A stack of four layers of electrons

Fermions with the Coulomb interaction fill parallel planes, each with density 1/(πr_s²) and a neutralizing background in that plane, with no tunnelling. In Hartree units, we bound the ground-state energy per particle, ε, for d = 0.8, 2 and 5.

Layer | Height z | Charge | r_s | Flavours | Principal masses
1 | 0 | −1 | 3 | 6 | 1, 4
2 | d | −1 | 3 | 2 | 0.5, 1
3 | 3d | −1 | 1.5 | 6 | 1
4 | 4d | −1 | 1.5 | 4 | 0.5, 4.5

Bounds on ε are rounded outwards (lower ones down, upper ones up). Gaps and the trial's gain come from the printed numbers.

A layer with ν flavours has kinetic energy at least t = 1/(ν m r_s²), and its Fermi sea has the exchange energy −8/(3π√ν r_s), with m the masses' geometric mean and exchange reduced by the ellipse. From above, each layer is independently a sea, a polarized sea or a crystal (a polarized determinant of Gaussians on a triangular lattice). Let x be its share of the particles.

Layer | Share x | t | Exchange | Best state | Kinetic | Potential
1 | 1/10 | 0.00926 | −0.112 | polarized | 0.0556 | −0.2747
2 | 1/10 | 0.07857 | −0.199 | polarized | 0.1571 | −0.2808
3 | 4/10 | 0.07407 | −0.231 | sea | 0.0741 | −0.2310
4 | 4/10 | 0.07407 | −0.263 | polarized | 0.2963 | −0.5259
So Σxt = 0.0680 and ε ≤ −0.188.

From below (Onsager, Lieb–Narnhofer), smear each charge of layer i, and its background, over a ball of radius Rᵢ, and let zᵢⱼ be the layers' distances. By Newton's theorem that can only lower repulsion. The smeared energy is positive, once the self-energies 3x/(5R) are added. A sheet's potential is −2πn|z|, so unsmearing the backgrounds costs xᵢ⟨|zᵢⱼ + h − h′| − zᵢⱼ⟩/r_s,j² for each ordered pair of layers, h and h′ being heights in their balls. Within a layer that's 18xR/(35r_s²). For hollow shells 3/5 and 18/35 become 1/2 and 2/3.

d = 0.8 | 1 | 2 | 3 | 4
R | 2.19 | 1.86 | 1.25 | 1.27
R/r_s | 0.73 | 0.62 | 0.83 | 0.85
self-energy | 0.0274 | 0.0323 | 0.1920 | 0.1890
own background | 0.0125 | 0.0106 | 0.1143 | 0.1161
The overlap 3–4 (1.25 + 1.27 > 0.8) costs 0.0469, 1–2 (2.19 + 1.86 > 0.8) costs 0.0095, 2–3 (1.86 + 1.25 > 1.6) costs 0.0033, 1–3 (2.19 + 1.25 > 2.4) costs 0.0004 and 2–4 (1.86 + 1.27 > 2.4) costs 0.0001. The remaining overlap 1–4 costs less than 0.0001. So ε ≥ 0.0680 − 0.4407 − 0.2535 − 0.0603, which certifies −0.687.

d = 2 | 1 | 2 | 3 | 4
R | 2.65 | 2.64 | 1.55 | 1.55
R/r_s | 0.88 | 0.88 | 1.0 | 1.0
self-energy | 0.0226 | 0.0227 | 0.1548 | 0.1548
own background | 0.0151 | 0.0151 | 0.1417 | 0.1417
The overlap 1–2 (2.65 + 2.64 > 2) costs 0.0041 and 3–4 (1.55 + 1.55 > 2) costs 0.0029. The remaining overlap 2–3 costs less than 0.0001. So ε ≥ 0.0680 − 0.3549 − 0.3136 − 0.0071, which certifies −0.608.

d = 5 | 1 | 2 | 3 | 4
R | 3.21 | 3.21 | 1.62 | 1.62
R/r_s | 1.1 | 1.1 | 1.1 | 1.1
self-energy | 0.0187 | 0.0187 | 0.1481 | 0.1481
own background | 0.0183 | 0.0183 | 0.1481 | 0.1481
The overlap 1–2 costs less than 0.0001. So ε ≥ 0.0680 − 0.3336 − 0.3328 − 0.0001, which certifies −0.599.

ε ≥ | d = 0.8 | d = 2 | d = 5
equal shells | −0.736 (R = 1.07) | −0.648 (R = 1.32) | −0.642 (R = 1.41)
unequal shells | −0.721 | −0.634 | −0.625
unequal balls | −0.687 | −0.608 | −0.599
best gap/0.256, the trial's gain over Σxt | 195% | 164% | 161%